Weighted cluster bounds for the attractive Hubbard model on a chain with triangles, four-rings and four sites per cell at n = 3/4

Spin-½ electrons move on an infinite one-dimensional lattice with sites A, B, C and D in each cell. Each cell's bonds, with the far end's cell offset in brackets, are of four types:
  α: A–B
  β: A–C, A–D, B–C, B–D
  γ: C–D
  δ: A–A(1), B–B(1)
Coordination numbers are 5 for A and B, and 3 for C and D.

  H = −Σ_bonds t T_ij + Σ_sites U d_i,

with T_ij = Σ_σ (c†_iσ c_jσ + h.c.), n_i = n_i↑ + n_i↓ and d_i = n_i↑ n_i↓. Here t = 1 and U = −4. There are n = 3/4 electrons per site, or 3 per cell, and e is the ground-state energy per site. How well do clusters of 2 to 8 sites, and stars, bound e from below?

Bounds are rounded outwards (lower ones down, upper ones up), and levels are rounded down unless marked “about”. Unless stated otherwise, gaps and percentages come from the printed numbers.

Single bonds. Sharing each site's terms equally among its bonds writes H − μ Σ n_i, with μ = −5, as a sum of two-site operators h.
  α, 1 per cell (1 = A, 2 = B): h = −T_12 − 0.8(d_1 + d_2) + (n_1 + n_2). With N = 0 to 4 electrons the lowest levels are 0, 0, 1.6 − 0.4√26 ≥ −0.4397, 1.2 and 2.4.
  β, 4 per cell (1 = A, 2 = C): h = −T_12 − 0.8 d_1 − (4/3) d_2 + n_1 + (5/3) n_2. The levels are 0, 4/3 − (1/3)√10 ≥ 0.2792, 0, 44/15 − (1/15)√226 ≥ 1.9311 and 3.2.
  γ, 1 per cell (1 = C, 2 = D): h = −T_12 − (4/3)(d_1 + d_2) + (5/3)(n_1 + n_2). The levels are 0, 2/3, 8/3 − (2/3)√10 ≥ 0.5584, 8/3 and 4.
  δ, 2 per cell (1 = A, 2 = A): the same h as α.
A cell has ⟨Σ n_i⟩ = 3, so e ≥ [−0.4397 + 4 × (0) + 0 + 2 × (−0.4397) − 5 × 3]/4 ≥ −4.0798.

Stars. Give each site its own terms, with μ = −2.2, and half of each of its bonds. Its neighbours then enter through a single orbital 2, with hopping ½√(Σt²).
  A and B: Σt² = 5 × 1², so h = −√1.25 T_12 − 4 d_1 + 2.2 n_1, with lowest levels 0, 1.1 − 0.1√246 ≥ −0.4685, −1.2687, 1.3 − 0.1√206 ≥ −0.1353 and 0.4 for N = 0 to 4.
  C and D: Σt² = 3 × 1², so h = −√0.75 T_12 − 4 d_1 + 2.2 n_1, with lowest levels 0, −0.3, −0.8293, 1.3 − 0.2√39 ≥ 0.0510 and 0.4 for N = 0 to 4.
So e ≥ [2 × (−1.2687) + 2 × (−0.8293) − 2.2 × 3]/4 = −2.6990.

Upper bounds come from trial states. Uncorrelated sites, filled at random so as to minimize just the on-site terms, have energy −1.5. A BCS state (on-site pair amplitudes up to 0.28) gives e ≤ −2.3540. Matrix-product states of bond dimension 16, 40 and 100 give e ≤ −2.3658, −2.4131 and −2.4286. A gap is the distance from a lower bound to −2.4286, relative to the energy −1.5 + 2.4286 = 0.9286 gained over the uncorrelated sites.

Anderson's clusters. Averaging a ground state over the lattice's symmetries keeps its energy and gives equivalent terms equal means. The equivalent sites are A ~ B and C ~ D. So if a cluster operator h has the same total coefficient, for each type of term, as one cell of H − μ Σ n_i, then 4e − 3μ = ⟨h⟩, which is at least the lowest level λ of h over all sectors of particle number and Sᶻ. Each bound has its own best μ, and a cluster's means refer to a mixture of the lowest states of h with the right density. Several clusters (I, II, …) may share h, and then their λ add. In equal sharing, each of them counts once for every symmetric copy that it has per cell. The table gives the lower bound on e when each total is shared equally, and when the shares are optimized. Sites are named by position, so B1 is site B of cell 1.
row | sites | shape | bonds | largest sector | equal weights | optimized | gap | seconds
(a) | A0 B0 C0; A0 C0 D0; A0 B0 A1 | triangle; triangle; path | 1α 2β; 2β 1γ; 1α 1δ | 9 | −3.6147 | −3.4287 | 108% | 0.3
(b) | A0 C0 D0; A0 B0 A1 | triangle; path | 2β 1γ; 1α 1δ | 9 | −3.5988 | −3.5152 | 117% | 0.1
(c) | A0 B0 C0 D0; A0 C0 D0 A1 | complete graph; triangle, one dangling site | 1α 4β 1γ; 2β 1γ 1δ | 36 | −3.1307 | −2.9658 | 58% | 0.2
(d) | A0 B0 C0 D0 A1 | four triangles, one dangling site | 1α 4β 1γ 1δ | 100 | −2.9464 | −2.7571 | 35% | 0.2
(e) | A0 B0 C0 D0 A1 B1 | four triangles, 4-ring | 2α 4β 1γ 2δ | 400 | −2.7105 | −2.6575 | 25% | 0.4
(f) | A0 A1 B1 C1 D1 A2 | four triangles, two dangling sites | 1α 4β 1γ 2δ | 400 | −2.7629 | −2.5758 | 16% | 0.4
(g) | A0 B0 C0 D0 A1 B1 C1 | five triangles, 4-ring | 2α 6β 1γ 2δ | 1225 | −2.7274 | −2.6540 | 24% | 1
(h) | A0 B0 A1 B1 C1 D1 A2 | four triangles, 4-ring, one dangling site | 2α 4β 1γ 3δ | 1225 | −2.7161 | −2.5583 | 14% | 2
(i) | A0 B0 C0 D0 A1 B1 C1 D1 | eight triangles, 4-ring | 2α 8β 2γ 2δ | 4900 | −2.6440 | −2.6440 | 23% | 1
With equal weights (g) and (h) each lose to some smaller cluster. Optimized, (f) with 6 sites beats every equal-weight row. At equal size, optimized (f) beats (e) and (h) beats (g) despite having fewer bonds.

Number the sites as listed, from 1. Row (a) has bonds α 12, β 13 23 in I, β 12 13, γ 23 in II and α 12, δ 13 in III. Its optimized weights, at μ = −2.26, round to
  h on I = −0.02 T_12 − 2.65(T_13 + T_23)/2 − 0.82(d_1 + d_2)/2 − 4.34 d_3 + 0.44(n_1 + n_2)/2 + 3.11 n_3.
  h on II = −1.35(T_12 + T_13)/2 − T_23 − 0.86 d_1 − 3.66(d_2 + d_3)/2 − 0.18 n_1 + 1.41(n_2 + n_3)/2.
  h on III = −0.98 T_12 − 2 T_13 − 4.68 d_1 + 0.15 d_2 − 1.79 d_3 + 3.05 n_1 − 0.2 n_2 + 1.41 n_3.
With 0, 1, 2, … electrons the lowest levels are about 0.00, −0.72, −1.910, −1.80, −1.912, 0.72, 1.94 on I; 0.00, −1.19, −2.946, −2.66, −2.954, −1.94, −2.06 on II; 0.00, −0.71, −2.080, −2.077, −2.071, 0.84, 2.20 on III. The proved minima give e ≥ [−1.9121 − 2.9539 − 2.0803 − 2.26 × 3]/4 ≥ −3.4316. A separate certificate, not shown, has less rounded coefficients, and its own minima over all particle numbers give −3.4287.

Row (e) has bonds α 12 56, β 13 14 23 24, γ 34, δ 15 26. Its optimized weights, at μ = −2.51, round to
  h = −0.63 T_12 − 0.37 T_56 − 4(T_13 + T_14 + T_23 + T_24)/4 − T_34 − 2(T_15 + T_26)/2 − 8.25(d_1 + d_2)/2 + 0.25(d_5 + d_6)/2 − 8(d_3 + d_4)/2 + 4.57(n_1 + n_2)/2 + 0.45(n_5 + n_6)/2 + 5.02(n_3 + n_4)/2.
The levels are about 0.00, −1.04, −2.91, −2.93, −3.099, −3.074, −3.100, −1.57, −0.89, 0.60, 1.52, 2.94, 4.08. The proved minimum gives e ≥ [−3.1001 − 2.51 × 3]/4 ≥ −2.6576. A separate certificate with less rounded coefficients gives −2.6575.

Row (f) has bonds α 23, β 24 25 34 35, γ 45, δ 12 26. Its optimized weights, at μ = −1.65, round to
  h = −T_23 − 2.92(T_24 + T_25)/2 − 1.08(T_34 + T_35)/2 − T_45 − 2(T_12 + T_26)/2 − 0.26(d_1 + d_6)/2 − 7.6 d_2 − 0.14 d_3 − 8(d_4 + d_5)/2 + 0.16(n_1 + n_6)/2 + 3.45 n_2 − 0.31 n_3 + 3.3(n_4 + n_5)/2.
The levels are about 0.00, −1.74, −4.72, −4.99, −5.352, −5.314, −5.355, −5.312, −5.342, −4.92, −4.95, −3.37, −2.80. The proved minimum gives e ≥ [−5.3555 − 1.65 × 3]/4 ≥ −2.5764. A separate certificate with less rounded coefficients gives −2.5758.

Row (h) has bonds α 12 34, β 35 36 45 46, γ 56, δ 13 24 37. In its certificate, at μ = −1.77, h is the sum over rows of the coefficient times the average of the operators.
operators | equal share | mean at equal shares (uncertified) | optimized coefficient, rounded
T_ij on α bonds, total −1:
  T_12 | 1/2 | 1.17 | −0.04
  T_34 | 1/2 | 0.38 | −0.96
T_ij on β bonds, total −4:
  T_35, T_36 | 1/2 | 0.79 | −2.59
  T_45, T_46 | 1/2 | 1.01 | −1.41
T_ij on δ bonds, total −2:
  T_13 | 1/3 | 0.76 | −0.92
  T_24 | 1/3 | 0.80 | −0.28
  T_37 | 1/3 | 1.12 | −0.8
d_i on A and B, total −8:
  d_1 | 1/5 | 0.47 | −0.06
  d_2 | 1/5 | 0.49 | 0.09
  d_3 | 1/5 | 0.26 | −6.19
  d_4 | 1/5 | 0.25 | −1.56
  d_7 | 1/5 | 0.33 | −0.28
n_i on A and B, total 3.54:
  n_1 | 1/5 | 1.18 | 0.12
  n_2 | 1/5 | 1.22 | 0.04
  n_3 | 1/5 | 0.89 | 2.83
  n_4 | 1/5 | 0.86 | 0.44
  n_7 | 1/5 | 0.86 | 0.11
The terms that leave no choice add −T_56 − 8(d_5 + d_6)/2 + 3.54(n_5 + n_6)/2.
The levels are about 0.00, −1.55, −4.35, −4.54, −4.920, −4.923, −4.924, −4.901, −4.901, −4.61, −4.41, −3.96, −3.75, −2.37, −1.84. The proved minimum gives e ≥ [−4.9242 − 1.77 × 3]/4 ≥ −2.5586. A separate certificate with less rounded coefficients gives −2.5583. Equal weights let ⟨T_12⟩ exceed ⟨T_34⟩ by 0.79, and the optimum brings both to about 0.52.

Reweighting (h) gains 0.1578, or 55% of its gap at equal weights. By the unrounded bounds of separate runs, reweighting only d_i gives 18% of that gain, only T_ij gives 18% and only n_i gives 13%. Reweighting all but d_i gives 45%, all but T_ij gives 30% and all but n_i gives 61%.

The gap 0.1297 of (h) splits among the terms of H by the difference of their uncertified means:
term | coefficient per site | mean in the bound | in the best trial state | part of the gap
T_ij on α bonds | −0.25 | 0.51672 | 0.37356 | 0.0358
T_ij on β bonds | −1 | 0.76274 | 0.80064 | −0.0379
T_ij on γ bonds | −0.25 | 0.94573 | 0.82815 | 0.0294
T_ij on δ bonds | −0.5 | 0.96981 | 0.69100 | 0.1394
d_i on A and B | −2 | 0.29688 | 0.34170 | −0.0896
d_i on C and D | −2 | 0.17563 | 0.14936 | 0.0525
These approximate parts add up to 0.1296.

Result: −2.5583 ≤ e ≤ −2.4286, a gap of 14%. The lower bound comes from the separate certificate for row (h). The best mean-field energy found, −2.3540, is too high by 0.0746 to 0.2043.